The order of the low levels of BeHe⁴⁺ at R = 2 bohr

Two electrons move in the continuum around fixed nuclei: Be and He are a distance R apart, where R = 2. In atomic units Ĥ = h₁ + h₂ + 1/r₁₂, with h = −∇²/2 − 4/r_Be − 2/r_He. Energies omit the nuclear repulsion, 8/2 = 4. The point group is C∞v, of whose rotations about the z axis only multiples of 45° are used to sort the states. Levels are numbered 1¹Σ⁺, 2¹Σ⁺, … in each sector. How much of their order can be proved?

Bounds are rounded outwards (lower ones down, upper ones up). Gaps come from the printed numbers.

The states of h below −0.88 are counted by the eigenvalues above 1 of its Birman–Schwinger kernel. Expanding that in 1300 Sturmians, with a bound on the rest, shows that eigenvalue number 30 is at most 0.982, so there are only 29: 9×σ + 6×π + 3×δ + φ. Gaussian orbitals |i⟩ approximate those, and 8×σ + 4×π + δ more allow for correlation. Bounds on their residuals prove h ≥ Σ eᵢ|i⟩⟨i| − 0.88(1 − P), where P projects on all 47. These are the main ones used below, with their radius about the centre of charge, their mean inverse distance from each kind of centre (which shows where they sit) and their e:

orbital | √⟨r²⟩ | ⟨1/r_Be⟩ | ⟨1/r_He⟩ | e
1σ | 0.787 | 4.00 | 0.50 | −9.011
2σ | 1.36 | 0.64 | 1.82 | −4.125
1π | 1.40 | 1.01 | 0.51 | −2.956
3σ | 1.38 | 0.98 | 1.06 | −2.829
4σ | 1.8 | 1.04 | 0.37 | −2.725
2π | 2.0 | 0.56 | 0.66 | −1.967
5σ | 2.6 | 0.44 | 0.60 | −1.798
1δ | 2.3 | 0.51 | 0.42 | −1.637
3π | 3.0 | 0.49 | 0.33 | −1.494

Without repulsion a configuration has its bare energy, the sum of its e. A state with an electron outside P is only known to lie above −9.011 − 0.88 = −9.891, a ceiling on every bound from these orbitals. Bazley's projection restores part of the repulsion: by Cauchy–Schwarz, 1/r₁₂ is at least the operator that is (Q r₁₂ Q)⁻¹ on a set Q of configurations and 0 elsewhere, so that replacement lowers every level. Here Q holds all 2209 products, and the true Ĥ in the same space gives upper bounds (25 s). Each gap is relative to the level's distance below the one-electron ion at −9.002.

level | leading configuration (uncertified) | its bare energy | lower | upper | gap
1¹Σ⁺ | (1σ)² 98% | −9.011 − 9.011 = −18.022 | −15.823 | −15.655 | 2.5%
1³Σ⁺ | 1σ 2σ 98% | −9.011 − 4.125 = −13.136 | −12.562 | −12.551 | 0.31%
2¹Σ⁺ | 1σ 2σ 97% | −9.011 − 4.125 = −13.136 | −12.543 | −12.528 | 0.43%
1³Π | 1σ 1π 94% | −9.011 − 2.956 = −11.967 | −11.136 | −11.120 | 0.76%
2³Σ⁺ | 1σ 3σ 79% | −9.011 − 2.829 = −11.840 | −11.093 | −11.076 | 0.82%
1¹Π | 1σ 1π 89% | −9.011 − 2.956 = −11.967 | −11.078 | −11.053 | 1.2%
3¹Σ⁺ | 1σ 3σ 80% | −9.011 − 2.829 = −11.840 | −10.984 | −10.944 | 2.1%
3³Σ⁺ | 1σ 4σ 78% | −9.011 − 2.725 = −11.736 | −10.926 | −10.908 | 0.94%
4¹Σ⁺ | 1σ 4σ 79% | −9.011 − 2.725 = −11.736 | −10.847 | −10.816 | 1.7%
2³Π | 1σ 2π 92% | −9.011 − 1.967 = −10.978 | −10.458 | −10.439 | 1.3%
2¹Π | 1σ 2π 87% | −9.011 − 1.967 = −10.978 | −10.438 | −10.414 | 1.7%
4³Σ⁺ | 1σ 5σ 94% | −9.011 − 1.798 = −10.809 | −10.418 | −10.405 | 0.93%
5¹Σ⁺ | 1σ 5σ 91% | −9.011 − 1.798 = −10.809 | −10.410 | −10.395 | 1.1%
1³Δ | 1σ 1δ 93% | −9.011 − 1.637 = −10.648 | −10.184 | −10.166 | 1.5%
1¹Δ | 1σ 1δ 93% | −9.011 − 1.637 = −10.648 | −10.184 | −10.165 | 1.6%
3³Π | 1σ 3π 89% | −9.011 − 1.494 = −10.505 | −10.078 | −10.063 | 1.4%
3¹Π | 1σ 3π 83% | −9.011 − 1.494 = −10.505 | −10.064 | −10.046 | 1.7%

The same calculation puts every other level at −10.022 or above, so exactly 5·1 + 4·2 + 4·3 + 4·6 = 49 states lie lower, counting each level's spin and spatial degeneracy. The proved order is 1¹Σ⁺ < 1³Σ⁺ < 2¹Σ⁺ < 1³Π < {2³Σ⁺, 1¹Π} < 3¹Σ⁺ < 3³Σ⁺ < 4¹Σ⁺ < 2³Π < {2¹Π, 4³Σ⁺, 5¹Σ⁺} < {1³Δ, 1¹Δ} < {3³Π, 3¹Π}, with chains of overlapping enclosures in braces. Within braces, 2¹Π lies below 5¹Σ⁺.

Separate Temple–Lehmann bounds with correlated Gaussians narrow 1¹Σ⁺ to [−15.6633318, −15.6633190], 1³Σ⁺ to [−12.5515188, −12.5514564], 2¹Σ⁺ to [−12.52928, −12.52915], 1³Π to [−11.122350, −11.121651], 2³Σ⁺ to [−11.0796, −11.0773], 1¹Π to [−11.055748, −11.055077], 3³Σ⁺ to [−10.9128, −10.9103] and 4³Σ⁺ to [−10.4126, −10.4068]. That sharpens the order to 1¹Σ⁺ < 1³Σ⁺ < 2¹Σ⁺ < 1³Π < 2³Σ⁺ < 1¹Π < 3¹Σ⁺ < 3³Σ⁺ < 4¹Σ⁺ < 2³Π < 2¹Π < {4³Σ⁺, 5¹Σ⁺} < {1³Δ, 1¹Δ} < {3³Π, 3¹Π}.

Where one configuration makes up at least half of both a triplet and a singlet of the same symmetry, the best of these enclosures test Hund's rule. The means are those of the pure configuration in each spin:

configuration | levels | ⟨r₁₂⟩ | ⟨1/r₁₂⟩ | singlet − triplet | lower level
1σ 2σ | 1³Σ⁺, 2¹Σ⁺ | 1.87, 1.85 | 0.602, 0.641 | [0.0221764, 0.0223688] | triplet
1σ 1π | 1³Π, 1¹Π | 1.33, 1.26 | 0.911, 1.05 | [0.065903, 0.067273] | triplet
1σ 3σ | 2³Σ⁺, 3¹Σ⁺ | 1.57, 1.52 | 0.813, 0.974 | [0.0933, 0.1356] | triplet
1σ 4σ | 3³Σ⁺, 4¹Σ⁺ | 1.42, 1.38 | 0.841, 1.01 | [0.0633, 0.0968] | triplet
1σ 2π | 2³Π, 2¹Π | 2.22, 2.21 | 0.545, 0.572 | [0.001, 0.044] | triplet
1σ 5σ | 4³Σ⁺, 5¹Σ⁺ | 2.79, 2.79 | 0.422, 0.437 | [−0.0032, 0.0176] | undecided
1σ 1δ | 1³Δ, 1¹Δ | 2.27, 2.27 | 0.510, 0.514 | [−0.018, 0.019] | undecided
1σ 3π | 3³Π, 3¹Π | 2.69, 2.68 | 0.470, 0.500 | [−0.001, 0.032] | undecided